Free energy of the five-state Potts antiferromagnet on the trellis lattice

The infinite trellis lattice has sites A and B in each cell (x,y). The bonds are A–A(1,0), A–B, A–B(−1,0), A–B(0,−1), B–B(1,0) and their translates, where a bare letter means cell 0. Each site has one of the colours a, b, c, d, e, and δᵢⱼ is 1 for equal colours and 0 otherwise. The Boltzmann weight has a factor (1/3)^δᵢⱼ for each bond. Z sums these weights on a box of N sites with free boundaries. Bound p = lim (ln Z)/N, which is −βf per site.

Bounds are rounded outwards (lower ones down, upper ones up). Gaps and percentages come from the printed numbers, unless stated otherwise.

The best product state found is uniform. By Gibbs–Bogoliubov, p is at least any state's entropy plus its mean log weight, here ln 5 + (1/2) ln(1/3), so p ≥ 1.0601.

Order the sites by y, then x, then letter, and write the weight as a product of one factor W per site, which depends on that site and on a few earlier ones, its shield. Summing over the last site turns its W into a number R(shield), and so on backwards, so each site multiplies Z by between min R and max R. Moving a positive factor from some sites in one W to their translates in another leaves p unchanged, and can make R more even. Each site is numbered 0, and its shield 1, 2, … is the first k of its list, but always includes those before the semicolon, with which it interacts.
A: B(−1,0), A(−1,0), B(0,−1); B(1,−1), B(2,−1), B(3,−1), B(4,−1), B(−2,0)
B: A, B(−1,0); B(1,−1), B(2,−1), B(3,−1), B(−2,0), B(4,−1), B(−3,0)
Shield states are listed up to permuting the colours.

With nothing moved, only the sites that interact with site 0 matter.
A: W = (1/3)^(δ₀₁ + δ₀₂ + δ₀₃), so R(aaa) = 1/27 + 4 = 109/27, R(aab) = R(aba) = R(abb) = 1/9 + 1/3 + 3 = 31/9, R(abc) = 3×1/3 + 2 = 3.
B: W = (1/3)^(δ₀₁ + δ₀₂), so R(aa) = 1/9 + 4 = 37/9, R(ab) = 2×1/3 + 3 = 11/3.
Hence 3 × 11/3 ≤ e^(2p) ≤ 109/27 × 37/9, and 1.198 ≤ p ≤ 1.405.

At k = 2, move factors from 1,2 of A to 0,1 of B and 1,2 of B to 0,1 of A.
A: W = (1/3)^(δ₀₁ + δ₀₂ + δ₀₃) · (7/8)^δ₁₂ · (9/8)^δ₀₁, so R(aaa) = 7/192 + 4×7/8 = 679/192, R(aab) = 7/64 + 7/24 + 3×7/8 = 581/192, R(aba) = 1/8 + 1/3 + 3 = 83/24, R(abb) = 3/8 + 1/9 + 3 = 251/72, R(abc) = 3/8 + 2×1/3 + 2 = 73/24.
B: W = (1/3)^(δ₀₁ + δ₀₂) · (8/7)^δ₀₁ · (8/9)^δ₁₂, so R(aa) = 64/567 + 4×8/9 = 2080/567, R(ab) = 8/21 + 1/3 + 3 = 26/7.
Hence 581/192 × 2080/567 ≤ e^(2p) ≤ 679/192 × 26/7, and 1.203 ≤ p ≤ 1.288.

At k = 4, move factors from 2,3 of A to 0,4 of A; 1,2 of A to 0,1 of B; 1,3 of A to 0,3 of B; 1,2 of B to 0,1 of A; 1,3 of B to 0,4 of A and 2,3 of B to 0,4 of B.
A: W = (1/3)^(δ₀₁ + δ₀₂ + δ₀₃) · (11/10)^(δ₀₄ − δ₂₃) · (21/23)^(δ₁₂ + δ₁₃) · (19/17)^δ₀₁ · (82/83)^δ₀₄, so R(aaaa) = 0.034 + 4×0.758 = 3.066, R(aaab) = 3.129, R(aaba) = R(abaa) = 3.167, R(aabb) = R(abab) = 3.183, R(aabc) = R(abac) = 3.236, R(abba) = 3.196, R(abbb) = 3.176, R(abbc) = 0.339 + 0.101 + 0.988 + 2×0.909 = 3.246, R(abca) = 3.072, R(abcb) = R(abcc) = 3.068, R(abcd) = 3.126.
B: W = (1/3)^(δ₀₁ + δ₀₂) · (23/21)^(δ₀₁ + δ₀₃) · (17/19)^δ₁₂ · (83/82)^δ₁₃ · (77/78)^(δ₀₄ − δ₂₃), so R(aaaa) = 0.1207 + 4×0.9174 ≈ 3.790, R(aaab) = 3.780, R(aaba) = 3.772, R(aabb) = 0.1089 + 0.9674 + 3×0.8947 ≈ 3.760, R(aabc) = 3.762, R(abaa) = 3.774, R(abab) = 3.774, R(abac) = 3.766, R(abba) = R(abbb) = 3.774, R(abbc) = 3.766, R(abca) = 3.789, R(abcb) = 3.789, R(abcc) = 3.780, R(abcd) = 3.781.
Hence, rounding outwards, 3.065 × 3.760 ≤ e^(2p) ≤ 3.246 × 3.791, and 1.222 ≤ p ≤ 1.256.

Next, arbitrary moved factors are optimized for each side separately, the lower one by a local search. The upper bound is then the Markov entropy decomposition, which replaces the entropy per site by that of a site given its shield. Gaps are relative to Δ = p − 1.0601, the gain over uniformly random states, which is 0.179 at the midpoint of the best bounds.
k | shield states | p ≥ | p ≤ | gap/Δ | time
2 | 7 | 1.211 | 1.281 | 39% | 0.06 s
3 | 10 | 1.218 | 1.281 | 35% | 0.06 s
4 | 30 | 1.2335 | 1.2427 | 5.1% | 0.08 s
5 | 104 | 1.2382 | 1.2398 | 0.89% | 0.1 s
6 | 404 | 1.23835 | 1.23921 | 0.48% | 0.2 s
7 | 1,710 | 1.23875 | 1.23909 | 0.19% | 1 s
8 | 7,690 | 1.23891 | 1.23906 | 0.084% | 16 s

Adding B(1,−1) for A and B(2,−1) for B at k = 4 divides the gap by 6.8, while adding B(1,−1) for B at k = 3 removes 10% of it. The Bethe approximation, 1.2517, lies 7.1% of Δ above the best upper bound. At k = 6, the upper bound is 1.405 with nothing moved, no better with one-site factors, 1.24266 with pairs, 1.23959 with triples, 1.23922 with four-site factors and 1.23921 with all. Leaving one site that doesn't interact with site 0 out of a k = 6 shield raises the unrounded upper bound by these shares of Δ: for A, B(1,−1) 20%, B(2,−1) 0.67%, B(3,−1) 0.099%; for B, B(1,−1) 22%, B(2,−1) 2.2%, B(3,−1) 1.6%, B(−2,0) 0.30%.

The local distribution that attains the k = 8 upper bound has, uncertified, ⟨δᵢⱼ⟩ = 0.086, against 0.200 in the product state. With the weight (1/3)^(δᵢⱼ) changed to w^(δᵢⱼ), w = 50/153 gives p ≤ 1.23486 and w = 17/50 gives p ≤ 1.24333. As p is convex in ln w, with slope (5/2)⟨δᵢⱼ⟩, chords to p ≥ 1.23891 prove 0.0818 ≤ ⟨δᵢⱼ⟩ ≤ 0.0893, averaged over bonds. For the entropy s = p − (5/2)⟨δᵢⱼ⟩ ln(1/3) that means 1.463 ≤ s ≤ 1.485, out of ln 5 = 1.609.